A renormalized lower bound for a spin-½ chain with XX, ZZ and Z terms

Each site n ∈ ℤ has a spin ½, with Pauli matrices Xₙ, Yₙ, Zₙ, and

H = Σₙ [XₙXₙ₊₁ + ZₙZₙ₊₁ + Zₙ].

Bound the ground-state energy per site, e, by consistent marginals that a matrix-product tensor compresses.

Bounds are rounded outwards (lower ones down, upper ones up). Gaps come from the printed numbers.

Turning every second spin by π about z makes the summand −XₙXₙ₊₁ + ZₙZₙ₊₁ + Zₙ, and all below is in that frame. Take the matrix-product state with A(↑) = [[−7, 4], [−4, 3]] and A(↓) = [[8, 3], [−3, 0]]. On the entries 11, 12, 22 of a symmetric M, its transfer map M → ΣAMAᵀ is [[113, −8, 25], [4, −46, 12], [25, −24, 9]], with leading eigenvalue 118.18. Contracting with the left and right fixed points [[0.820, −0.033], [−0.033, 0.180]] and [[0.820, 0.033], [0.033, 0.180]] (shown rounded) gives ⟨XₙXₙ₊₁⟩ = 0.7932, ⟨ZₙZₙ₊₁⟩ = −0.3665 and ⟨Zₙ⟩ = −0.1638, so e ≤ −1.3235. Bond dimension χ = 48 gives e ≤ −1.3376. The best product state found has −1.1250, which puts the correlation energy at about 0.2126. Gaps to −1.3376, in brackets below, are fractions of that.

Minimizing the energy over density matrices of a window whose left and right marginals agree gives e ≥ −2.00001 on 2 sites (312%), −1.482 on 3 (68%), −1.425 on 4 (41%), −1.393 on 5 (26%), −1.370 on 6 (15%), −1.370 on 7 (15%) and −1.356 on 8 (8.7%), the last in 11 s.

Beyond six sites, keep only ω = (1⊗W⊗1)ρ(1⊗W⊗1)ᵀ, of side 4χ², where W sends the inner spins to the product of their matrices: ↑↑ → [[33, −16], [16, −7]], ↑↓ → [[−68, −21], [−41, −12]], ↓↑ → [[−68, 41], [21, −12]], ↓↓ → [[55, 24], [−24, −9]], and so on. If R and L multiply in one more spin's matrix on the right and on the left, the next length's ω′ ⪰ 0 has tr_right ω′ = (1⊗R)ω(1⊗R)ᵀ and tr_left ω′ = (L⊗1)ω(L⊗1)ᵀ. The state is also averaged over the rotation by π about z, which the six-site ρ must respect. The true state meets all these conditions whatever the tensor, so each entry below is a lower bound on e. A column ends when it stalls, closes the gap or reaches a preset length.

sites | side of ρ | the tensor above | a χ = 3 tensor with energy −1.3354 | a χ = 4 tensor with energy −1.3368
8 | 256 | −1.357 (9.1%), 0.1 s | −1.356 (8.7%), 0.4 s | −1.356 (8.7%), 2 s
12 | 4096 | −1.353 (7.2%), 0.2 s | −1.3453 (3.6%), 1 s | −1.3447 (3.3%), 9 s
16 | 65536 | −1.353 (7.2%), 0.3 s | −1.3431 (2.6%), 2 s | −1.3423 (2.2%), 16 s
24 | 2²⁴ | not run | −1.3415 (1.8%), 3 s | −1.3397 (0.99%), 30 s
32 | 2³² | not run | −1.3414 (1.8%), 5 s | not run

Compression leaves a gap of 0.0021 at best in this table, 8.8 times smaller than the 0.0184 of eight full sites. A random χ = 2 tensor gives −1.359 (10%) on 12 sites. Altogether −1.3397 ≤ e ≤ −1.3376. The lower bound comes from the table's entry for 24 sites and χ = 4, and the upper from the state with χ = 48, by separate certificates that are not printed.

uncertified mean, in the turned frame | optimum on 24 sites, χ = 4 | a trial state of large χ
XₙXₙ₊₁ | 0.7194 | 0.7279
ZₙZₙ₊₁ | −0.4820 | −0.4670
Zₙ | −0.1383 | −0.1427